Testing second-order perturbation theory for a Coulomb-plus-quadratic potential in two dimensions

(a) A particle in two dimensions has H = −∇² + V with V = r²/2 − 14/r (ħ²/2m = 1). E₀ is its lowest energy with angular momentum ℓ = 3. Let C be the energy through second order in P = r²/2. First order is too high and the second-order term is negative, which suggests E₀ ≥ C. Prove or refute this.
(b) As in (a), with V = r²/2 − 21/r.

Bounds are rounded outwards (lower ones down, upper ones up), and in the proof C is rounded towards E₀. Gaps and percentages come from the rounded numbers as printed.

(a) Writing ψ = r³e^(3iθ)f(r) makes f a radial function in 8 dimensions, with ∇²f = f″ + 7f′/r and weight r⁷.

Without P the state is φ = e^(−2r), at energy −4. Averaging over the normalized φ², ⟨rⁿ⁺¹⟩/⟨rⁿ⟩ = (n + 8)/4, so ⟨r²⟩ = 9/2, ⟨r³⟩ = 45/4, ⟨r⁴⟩ = 495/16 and ⟨r⁵⟩ = 1485/16. Then the first order is ⟨r²/2⟩ = 9/4. The correction gφ solves −∇²g + 4g′ = 9/4 − r²/2, and matching powers gives g = −r³/24 − 9r²/64. The second order is
  ⟨g(P − 9/4)⟩ = ⟨−r⁵/48 − 9r⁴/128 + 3r³/32 + 81r²/256⟩ = −495/256 − 4455/2048 + 135/128 + 729/512 = −3339/2048
so C = −4 + 9/4 − 3339/2048 = −6923/2048 < −3.380.

For real W(r), integrating ‖f′ + Wf‖² by parts gives H = A†A + U, with A = d/dr + W and U = V + div W − W², where div W = W′ + 7W/r (it is enough to treat f that vanish near r = 0). As A†A ≥ 0, E₀ ≥ inf U, and a number lies under U if the difference can be written with no negative term. With W = a, U = r²/2 − a² + (7a − 14)/r, and inf U is largest near a = 2.43. For W = 5/2,
  div W = 35/(2r) and W² = 25/4
  U = r²/2 − 25/4 + 7/(2r)
  r(U + 23/8) = r³/2 − 27r/8 + 7/2 = (r − 3/2)²(r/2 + 3/2) + 1/8 ≥ 0
so E₀ ≥ −23/8 = −2.875. That exceeds C, so the claim is true here.

Upper bound. The mean energy of any trial state is at least E₀. Take f = φ = r^(2/3) e^(−3r), so that f′/φ = 2/(3r) − 3. Averaging over the normalized φ², ⟨rⁿ⁺¹⟩/⟨rⁿ⟩ = (3n + 28)/18, so ⟨1/r²⟩ = 162/275, ⟨1/r⟩ = 18/25 and ⟨r²⟩ = 217/81. Then
  kinetic = ⟨9 − 4/r + 4/(9r²)⟩ = 9 − 72/25 + 72/275 = 351/55
  potential = ⟨r²/2 − 14/r⟩ = 217/162 − 252/25 = −35399/4050
and E₀ ≤ 351/55 − 35399/4050 < −2.358.

So −2.875 ≤ E₀ ≤ −2.358, a gap of 8.1% of the kinetic energy (6.35). Numerically (uncertified) E₀ ≈ −2.3720. On the same scale the lower bound misses it by 7.9%, and the upper by 0.22%. C ≈ −3.3804 lies below the numerical E₀ by 16% of that scale.

(b) Without P the state is φ = e^(−3r), at energy −9. Averaging over the normalized φ², ⟨rⁿ⁺¹⟩/⟨rⁿ⟩ = (n + 8)/6, so ⟨r²⟩ = 2, ⟨r³⟩ = 10/3, ⟨r⁴⟩ = 55/9 and ⟨r⁵⟩ = 110/9. Then the first order is ⟨r²/2⟩ = 1. The correction gφ solves −∇²g + 6g′ = 1 − r²/2, and matching powers gives g = −r³/36 − r²/16. The second order is
  ⟨g(P − 1)⟩ = ⟨−r⁵/72 − r⁴/32 + r³/36 + r²/16⟩ = −55/324 − 55/288 + 5/54 + 1/8 = −371/2592
so C = −9 + 1 − 371/2592 = −21107/2592 < −8.1431.

With W = kr + b + a/r, U = (1/2 − k²)r² − 2bkr − 2ak − b² + 8k + (−2ab + 7b − 21)/r + (6a − a²)/r², and inf U is largest near a = 0.0687, b = 2.81 and k = 0.310. For W = 5r/16 + 45/16 + 1/(16r),
  div W = 5/2 + 315/(16r) + 3/(8r²) and W² = 25r²/256 + 225r/128 + 2035/256 + 45/(128r) + 1/(256r²)
  U = 103r²/256 − 225r/128 − 1395/256 − 213/(128r) + 95/(256r²)
  r²(U + 813/100) = 103r⁴/256 − 225r³/128 + 17157r²/6400 − 213r/128 + 95/256 = (r − 8/5)²[(103/256)(r − 3/5)² + r/80 + 47/409600] + 337r²/409600 + 487r/128000 ≥ 0
so E₀ ≥ −813/100 = −8.13. That exceeds C, so the claim is true here.

Upper bound. The state f = e^(−ar) has ⟨rⁿ⁺¹⟩/⟨rⁿ⟩ = (n + 8)/(2a), and kinetic energy a². So ⟨H⟩ = a² + 9/a² − 6a, which has a minimum near a = 3.26, and a = 10/3 gives E₀ ≤ 100/9 + 81/100 − 20 = −7271/900 < −8.0788.

A more flexible state does better. Take f = (1 − 9r/32)φ with φ = e^(−45r/16), so that f′/φ = 405r/512 − 99/32. Averaging over the normalized φ², ⟨rⁿ⁺¹⟩/⟨rⁿ⟩ = 8(n + 8)/45, so ⟨1/r⟩ = 45/56, ⟨r⟩ = 64/45, ⟨r²⟩ = 512/225, ⟨r³⟩ = 8192/2025 and ⟨r⁴⟩ = 720896/91125. Then
  norm = ⟨81r²/1024 − 9r/16 + 1⟩ = 9/50 − 4/5 + 1 = 19/50
  kinetic = ⟨164025r²/262144 − 40095r/8192 + 9801/1024⟩ = 729/512 − 891/128 + 9801/1024 = 4131/1024
  potential = ⟨81r⁴/2048 − 9r³/32 + r²/2 − 1701r/1024 + 189/16 − 21/r⟩ = 352/1125 − 256/225 + 256/225 − 189/80 + 189/16 − 135/8 = −64009/9000
and E₀ ≤ (4131/1024 − 64009/9000)/(19/50) < −8.0998.

So −8.1300 ≤ E₀ ≤ −8.0998, a gap of 0.28% of the kinetic energy (10.6). Numerically (uncertified) E₀ ≈ −8.10168. On the same scale the lower bound misses it by 0.27%, and the upper bounds −8.0788 and −8.0998 by 0.22% and 0.018%. C ≈ −8.14313 lies below the numerical E₀ by 0.39% of that scale.